A lower bound worked in full for the butadiynyl radical (HCCCC) with C1–H at 2.1 Å, (3e, 3o)

The model geometry is planar Cs, with these bond lengths in Å: C1–C2 1.23; C2–C3 1.34; C3–C4 1.28; C1–H 1.07. Angles: C2–C1–H 180°, C1–C2–C3 180°, C4–C3–C2 168°. From there C1–H is set to 2.1 Å, the pieces moving rigidly. H is the Coulomb Hamiltonian of 3 electrons in the 3 natural orbitals of a ²A″ CASSCF/cc-pVDZ solution, with 11 inner orbitals (10 a′, 1 a″) kept full.

Orbitals (Cs labels; main atomic weights):
1 (a′): σ(C1–H); H 1s 42%, C1 2p 37%
2 (a″): π(C3–C4); C3 2p 46%, C4 2p 39%
3 (a′): σ*(C1–H); H 1s 57%, C1 2p 23%

With E_pq = Σ_σ a†_pσ a_qσ, and leaving out the constant energy of the nuclei and inner orbitals, H = Σ h_pq E_pq + ½ Σ (pq|rs)(E_pq E_rs − δ_qr E_ps). The integrals below, rounded to whole millihartrees (mEh), define this finite model, whose lower bounds say nothing about the continuum. Those not related to them by permutation symmetry are zero.
h₁₁ = −1153, h₂₂ = −756, h₃₃ = −957, h₁₃ = 99
(11|11) = 482, (22|22) = 412, (33|33) = 516, (11|22) = 165, (11|33) = 485, (22|33) = 159
(12|12) = 4, (13|13) = 186, (23|23) = 3
(11|13) = −34, (12|23) = −3, (13|22) = −42, (13|33) = 4

Enclose its lowest doublet energy E by a trial state and a certificate short enough to check.

Energy bounds are rounded outwards (lower ones down, upper ones up), and floors on eigenvalues and the certificate's constant are rounded down. Gaps come from the printed energies.

The determinant Φ with occupations |210⟩ has E₀ = 2h₁₁ + h₂₂ + (11|11) + 2(11|22) − (12|12) = −2254. These orthogonal functions have its spin:
E₃₁²Φ/2, with coupling to Φ (13|13) = 186, lies −2h₁₁ + 2h₃₃ − (11|11) + (33|33) − 2(11|22) + 2(22|33) + (12|12) − (23|23) = 415 above it
On Φ and these, H − E₀ has the lower triangle [0; 186, 415]. The coefficients 1, −0.38 give E ≤ −2254 − 81.434/1.1444 ≤ −2325.15. Full CI, which is numerically exact, gives E ≤ −2325.424, so the correlation energy E₀ − E is 71.424 mEh.

On 3 electrons, H is a sum over pairs of K = (h + h′)/2 + v, where h and h′ act on the pair's two electrons and v is their repulsion. A doublet has on average 1.5 singlet and 1.5 triplet pairs. Each costs at least K's lowest eigenvalue for its spin (the D condition). The normalized pair 11 has 2×(−1153)/2 + 482 = −671.0, and 12 has (−1153 − 756)/2 + 165 ± 4. Here are K's blocks, as rounded lower triangles, each with a floor on its eigenvalues that was proved by exact elimination.
Singlet 11, 13, 22, 33: [−671.0; 21.9, −384.0; 4.0, −4.2, −344.0; 186.0, 75.7, 3.0, −441.0] ≥ −775.6
Singlet 12, 23: [−785.5; 4.5, −694.5] ≥ −785.8
Triplet 12, 23: [−793.5; −10.5, −700.5] ≥ −794.7
Triplet 13: −756.0
So E ≥ −1.5×785.8 − 1.5×794.7 ≥ −2370.8, a gap of 64% of the correlation energy.

Holes give the Q condition. The full shell has the Fock elements F₁₁ = −1153 + 482 + 2×165 − 4 + 2×485 − 186 = 439, F₂₂ = −756 + 412 + 2×165 − 4 + 2×159 − 3 = 297, F₃₃ = −957 + 516 + 2×485 − 186 + 2×159 − 3 = 658 and F₁₃ = −12, and the energy tr(h + F) = −1472. Its 3 holes have −F for h and the same repulsion, and form 1.5 singlet and 1.5 triplet pairs.
Singlet 11, 13, 22, 33: [43.0; −39.6, 122.5; 4.0, −4.2, 115.0; 186.0, 14.1, 3.0, −142.0] ≥ −260.1
Singlet 12, 23: [−199.0; −39.0, −315.5] ≥ −327.4
Triplet 12, 23: [−207.0; 33.0, −321.5] ≥ −330.4
Triplet 13: −249.5
So E ≥ −1472 − 1.5×327.4 − 1.5×330.4 = −2458.7, a gap of 187%.

Subtracting squares first does better. Let γ_pq = ⟨E_pq⟩ and Γ_pq,rs = Σ_στ ⟨a†_pσ a†_qτ a_sτ a_rσ⟩ = Γ_qp,sr = Γ_rs,pq in a real state, so that ⟨H⟩ = Σ h_pq γ_pq + ½ Σ (pr|qs) Γ_pq,rs. ‖B‖² is ⟨B†B⟩ summed over any spin components, P†_pq = a†_p↑a†_q↓ + a†_q↑a†_p↓ (one term if p = q), and σ_pq = a†_p σ a_q with Pauli's matrices.
s₁ = ‖P†₁₁ + 0.38P†₃₃ − 0.09P†₁₃‖² = 1.1606 − 1.0081γ₁₁ − 0.1525γ₃₃ + 0.2484γ₁₃ + 0.5Γ₁₁,₁₁ + 0.0081Γ₁₃,₁₃ + 0.0081Γ₁₃,₃₁ + 0.0722Γ₃₃,₃₃ − 0.18Γ₁₁,₁₃ + 0.38Γ₁₁,₃₃ − 0.0684Γ₁₃,₃₃
s₂ = ‖σ₁₃ − 0.37σ₃₁ + 0.13σ₂₂ + 0.11σ₃₃‖² = 0.4107γ₁₁ + 0.0507γ₂₂ + 3.0363γ₃₃ − 0.2442γ₁₃ − 2.2738Γ₁₃,₁₃ − 1.1369Γ₁₃,₃₁ − 0.0507Γ₂₂,₂₂ − 0.0286Γ₂₃,₂₃ − 0.0572Γ₂₃,₃₂ − 0.0363Γ₃₃,₃₃ + 2.22Γ₁₁,₃₃ − 0.3276Γ₁₂,₂₃ − 0.1638Γ₁₂,₃₂ − 0.4158Γ₁₃,₃₃

In ⟨H⟩ − 157.5s₁ − 18.7s₂, these coefficients change:
constant: −1.1606×157.5 ≥ −182.8
γ₁₁: −1153 + 1.0081×157.5 − 0.4107×18.7 ≈ −1001.9
γ₂₂: −756 − 0.0507×18.7 ≈ −756.95
γ₃₃: −957 + 0.1525×157.5 − 3.0363×18.7 ≈ −989.76
γ₁₃: 198 − 0.2484×157.5 + 0.2442×18.7 ≈ 163.44
Γ₁₁,₁₁: 241 − 0.5×157.5 = 162.25
Γ₁₃,₁₃: 485 − 0.0081×157.5 + 2.2738×18.7 ≈ 526.24
Γ₁₃,₃₁: 186 − 0.0081×157.5 + 1.1369×18.7 ≈ 205.98
Γ₂₂,₂₂: 206 + 0.0507×18.7 ≈ 206.95
Γ₂₃,₂₃: 159 + 0.0286×18.7 ≈ 159.53
Γ₂₃,₃₂: 3 + 0.0572×18.7 ≈ 4.07
Γ₃₃,₃₃: 258 − 0.0722×157.5 + 0.0363×18.7 ≈ 247.31
Γ₁₁,₁₃: −68 + 0.18×157.5 = −39.65
Γ₁₁,₃₃: 186 − 0.38×157.5 − 2.22×18.7 ≈ 84.64
Γ₁₂,₂₃: −6 + 0.3276×18.7 ≈ 0.13
Γ₁₂,₃₂: −84 + 0.1638×18.7 ≈ −80.94
Γ₁₃,₃₃: 8 + 0.0684×157.5 + 0.4158×18.7 ≈ 26.55
Sharing each, unrounded, among its equal moments gives new integrals, and a new K.
Singlet 11, 13, 22, 33: [−677.40; 29.75, −263.60; 4.00, −4.24, −343.05; 84.64, 76.56, 3.00, −495.15] ≥ −710.67
Singlet 12, 23: [−710.43; 0.46, −709.75] ≥ −710.67
Triplet 12, 23: [−718.43; −0.33, −717.89] ≥ −718.59
Triplet 13: at least −675.58
So E ≥ −182.8 − 1.5×710.67 − 1.5×718.59 = −2326.69, a gap of 1.8%, and with the short trial state −2326.69 ≤ E ≤ −2325.15.

What each square buys, with the weights optimized afresh each time:
square | E ≥ with those up to it | E ≥ with all but it
s₁ | −2341.7 | −2370.6
s₂ | −2326.7 | −2341.7

A semidefinite program over all squares of aa, a†a† and a†a (DQG) certifies −2325.635 (a gap of 0.30%, in 0.01 s). Adding T1 and T2′, the sums of two squares of cubic operators whose three-electron terms cancel, gives −2325.425 (exact but for rounding).